The monomer–dimer gas on a two-dimensional net with coordination 2, 3, 4 and 5

The infinite net has sites A, B, C and D in each cell (r₁,r₂). The bonds are A–B, A–B(−1,0), A–D(0,−1), B–B(1,0), B–C, C–D, D–D(1,0) and their translates, where a bare letter means cell 0. Dimers cover bonds, no two sharing a site, with activity z = 1/2. Bound the pressure p = lim (ln Z)/N per site.

Bounds are rounded outwards (lower ones down, upper ones up). Gaps and percentages come from the printed numbers.

By Heilmann–Lieb the matching polynomial's roots are real, with squares x ≤ 4(5 − 1) = 16. So p is the mean of g(x) = ½ ln(1 + (1/2)x), whose derivatives alternate in sign. By Godsil, ⟨xᵏ⟩ counts closed walks of length 2k on the tree of self-avoiding paths.

From A, the paths of 1, 2, … steps number 3, 11, 27, 64, 162, and the closed walks of 2, 4, … steps 3, 3² + 2×4 + 3 = 20, 3³ + 2×3×11 + 2×4² + 3² + 27 = 161, then 1407 and 12870.
From B, the paths of 1, 2, … steps number 5, 13, 31, 76, 182, and the closed walks of 2, 4, … steps 5, 5² + 2×2 + 2×4 + 1 = 38, 5³ + 2×5×13 + 2×2² + 2×4² + 1² + 31 = 327, then 2981 and 28088.
From C, the paths of 1, 2, … steps number 2, 7, 20, 48, 124, and the closed walks of 2, 4, … steps 2, 2² + 4 + 3 = 11, 2³ + 2×2×7 + 4² + 3² + 20 = 81, then 674 and 5983.
From D, the paths of 1, 2, … steps number 4, 9, 24, 68, 172, and the closed walks of 2, 4, … steps 4, 4² + 2 + 1 + 2×3 = 25, 4³ + 2×4×9 + 2² + 1² + 2×3² + 24 = 183, then 1464 and 12433.
With one ring of 3 bonds per cell, the mean first departs from that on the tree of all non-reversing paths at k = 3: 379/2 − 6×1/4 = 188.

For k = 0, 1, …, the moments mₖ = ⟨xᵏ⟩ begin 1, 7/2, 47/2, 188, 3263/2, 29687/2, 139273, 2670409/2. The means of (16 − x)xᵏ begin 25/2, 65/2, 188, 2753/2, 22521/2, 98223.

A Gauss, Radau or Lobatto rule replaces the spectrum by a few weighted nodes with the same moments up to order K, fixing none, one or both ends of x's range as nodes. The others are the roots of a polynomial that is orthogonal under the weight which vanishes at those ends. The rule integrates a Hermite interpolant of g, whose remainder has one sign, so rules with a node at 0 give lower bounds and the others upper bounds.
K = 1: Lobatto gives (25/32) g(0) + (7/32) g(16), so p ≥ 0.240.
   Gauss gives g(7/2), so p ≤ 0.506.
K = 2: Radau gives (45/94) g(0) + (49/94) g(47/7), so p ≥ 0.383.
   Radau gives (125/134) g(13/5) + (9/134) g(16) ≈ 0.3885 + 0.0738, so p ≤ 0.463.
K = 3: Lobatto gives 0.4301 g(0) + 0.5500 g(376/65) + 0.01991 g(16) ≈ 0 + 0.3737 + 0.0219, so p ≥ 0.395.
   Gauss, from the roots of 5x² − 47x + 47, gives 0.6684 g((47 − 3√141)/10) + 0.3316 g((47 + 3√141)/10) ≈ 0.151 + 0.271, so p ≤ 0.422.
K = 4: Radau, from the roots of 141x² − 1723x + 3995, gives 0.3199 g(0) + 0.4493 g(3.110) + 0.2308 g(9.110) ≈ 0 + 0.2107 + 0.1979, so p ≥ 0.4086.
   Radau, from the roots of 1725x² − 14795x + 12523, gives 0.6255 g(0.9521) + 0.3686 g(7.625) + 0.005878 g(16) ≈ 0.1218 + 0.2896 + 0.0065, so p ≤ 0.4179.
K = 5: Lobatto, from the roots of 37569x² − 428737x + 888887, gives 0.29813 g(0) + 0.43763 g(2.723) + 0.26255 g(8.689) + 0.0016925 g(16) ≈ 0 + 0.1880 + 0.2200 + 0.0019, so p ≥ 0.4099.
   Gauss, from the roots of 426x³ − 6373x² + 23043x − 10973, gives 0.49967 g(0.55955) + 0.32943 g(4.7898) + 0.1709 g(9.611) ≈ 0.06163 + 0.20133 + 0.15029, so p ≤ 0.4133.
K = 6: Radau, from the roots of 98757x³ − 1739955x² + 8550133x − 9982466, gives 0.2384 g(0) + 0.3709 g(1.697) + 0.2568 g(6.007) + 0.1339 g(9.914) ≈ 0 + 0.1139 + 0.1781 + 0.1195, so p ≥ 0.4115.
   Radau, from the roots of 4240107x³ − 60220461x² + 201805771x − 85899854, gives 0.4757 g(0.4967) + 0.32909 g(4.368) + 0.19478 g(9.338) + 0.00046714 g(16) ≈ 0.0528 + 0.1906 + 0.1690 + 0.0005, so p ≤ 0.4129.

Gaps are relative to the last row's midpoint, p ≈ 0.412, and some odd K are skipped.
K | p ≥ | p ≤ | gap/p
6 | 0.4115 | 0.4129 | 0.34%
7 | 0.41172 | 0.41219 | 0.11%
8 | 0.41194 | 0.41213 | 0.046%
10 | 0.412002 | 0.412030 | 0.0068%
12 | 0.4120106 | 0.4120151 | 0.0011%
14 | 0.41201202 | 0.41201274 | 0.00017%
15 | 0.41201211 | 0.41201240 | 7.0×10⁻⁵%
These rules and 15 exact moments took 0.4 s. The Mayer series begins 7/8 − 47/32 + 47/12 − 3263/256 ≈ −9.423, with growing terms. At K = 8, knowing only x ≤ 32 gives p ≤ 0.41216, and having no ceiling p ≤ 0.41219, which multiply the gap by 1.2 and 1.3.

The covered share of the sites is ρ = ⟨zx/(1 + zx)⟩. Its derivatives in x alternate too, and the rules without the top node are Padé approximants. These are the first few.
ρ ≤ 7z/(2 + 7z) ≤ 0.6364
ρ ≥ 49z/(14 + 94z) ≥ 0.4016
ρ ≤ (35z + 94z²)/(10 + 94z + 94z²) ≤ 0.5094
ρ ≥ (987z + 5434z²)/(282 + 3446z + 7990z²) ≥ 0.4627
ρ ≤ (2982z + 24589z² + 21946z³)/(852 + 12746z + 46086z² + 21946z³) ≤ 0.4831
K = 15 gives 0.4769200 ≤ ρ ≤ 0.4769237. The Bethe approximation, which ignores rings, gives p ≈ 0.41261, and that lies 0.15% of p above the upper bound.